The ground-state spin of Ni₈ as a triply bridged double cubane

All 8 sites are Ni²⁺ (s = 1). H = Σ J Sᵢ·Sⱼ over 15 bonds (model values, cm⁻¹):
J = 20 on 2–7, 3–6, 4–5
J = 12 on 1–2, 1–3, 1–4, 2–3, 2–4, 3–4, 5–6, 5–7, 5–8, 6–7, 6–8, 7–8
Without diagonalizing, which total spin from 0 to 8 has the least energy E(S)? M is the total Sᶻ.

Bounds are rounded outwards (lower ones down, upper ones up) unless marked “about”. Differences and the percentage come from the printed bounds.

Lieb–Mattis fails on the loop 1–2–3–1, with its 3 antiferromagnetic bonds. A best collinear state turns 2, 3, 5, 8 down and frustrates 1–4, 2–3, 5–8, 6–7, for an energy −204 + 2×48 = −108 and |M| = 0.

S(A) sums the spins on the sites A, and a ⊗ b → c gives the sizes of two spins and of their sum. In a coupled state Sᵢ acts as gᵢS(A) (projection theorem), with g = 1 at first. Joining A to B adds the energy K times the product S(A)·S(B), where K = Σ J gᵢgⱼ over the bonds between them:
  Align S(1,5) to 2: g = 1/2.
  Align S(2,6) to 2: g = 1/2.
  Align S(3,7) to 2: g = 1/2.
  Align S(4,8) to 2: g = 1/2.
  S(2,6) with S(3,7), 2 ⊗ 2 → 0: product (0 − 6 − 6)/2 = −6, K = 2×12×(1/2)×(1/2) + 2×20×(1/2)×(1/2) = 16, energy −96.
  S(1,5) with S(4,8), 2 ⊗ 2 → 0: product (0 − 6 − 6)/2 = −6, K = 2×12×(1/2)×(1/2) + 20×(1/2)×(1/2) = 11, energy −66.
So min E ≤ −96 − 66 = −162, with S = 0. A matrix-product state certifies E(0) ≤ −172.3. Any sector with a lower bound above that is out.

Split H − 44M into solvable pieces, whose minima add up to a lower bound. M′ is a piece's own M:
  20 S₂·S₇ − 20M′ is least at 1 ⊗ 1 → 0: 20×(−2) − 20×0 = −40; likewise S₃·S₆ and S₄·S₅
  6 S(1,2,3,4)² − 24M′ is least at spin 1: 6×2 − 24×1 = −12; likewise S(5,6,7,8)²
The pieces' fields total 24 on 1, 8; 24 + 20 = 44 on 2…7. The field missing on single spins costs at most 2×20×1 = 40. Subtract the squares' s(s+1) terms, 96. The sum is −3×40 − 2×12 − 40 − 96 = −280, so at M = S, E(S) ≥ −280 + 44S. That reaches −172.3 at S ≈ 2.45, and excludes S ≥ 3.

A moment bound minimizes ⟨H⟩ requiring only ⟨O†O⟩ ≥ 0 for spin polynomials O of a given degree (at degree 3, scalars and vectors on connected sites), and that S² acts as S(S+1) in the moments used. Optimality adds two facts about a sector's lowest state: ⟨[H, Sᵢ·Sⱼ×Sₖ]⟩ = 0, and ⟨[O, [H, O]]⟩ ≥ 0 for O = Σ c Sᵢ·Sⱼ. Certified bounds on E(S) (costs are for S = 0), with a dash where one wasn't run:
S | multiplets | degree 1 (6 moments, <0.1 s) ≥ | degree 2 (59, <0.1 s) ≥ | + optimality (59, <0.1 s) ≥ | + degree 3 (278, 0.8 s) ≥ | trial ≤
0 | 91 | −216.01 | −175.10 | −174.88 | −172.45 | −172.30
1 | 232 | −210.01 | −169.63 | −169.44 | −167.21 | −166.74
2 | 280 | −198.01 | −157.75 | – | – | –
The spins not listed are already excluded.

Degree 1 removes none; degree 2 removes S = 1 and 2. E(0) is enclosed to 0.15 cm⁻¹ (0.087% of 172.3). So the ground state has S = 0, as the collinear state suggests. The lowest level of another spin lies between −167.21 + 172.3 = 5.09 and −166.74 + 172.45 = 5.71 cm⁻¹ higher. In H − hM, no higher spin crosses before h = 5.09 cm⁻¹, about 5.5 T at g = 2 (0.9337 cm⁻¹ per tesla).

Uncertified, symmetrized ⟨Sᵢ·Sⱼ⟩ at S = 0 in the last relaxation (trial state in brackets), for one bond of each symmetry class: −0.61 (−0.60) on 1–2, −0.37 (−0.37) on 2–3, −1.70 (−1.70) on 2–7.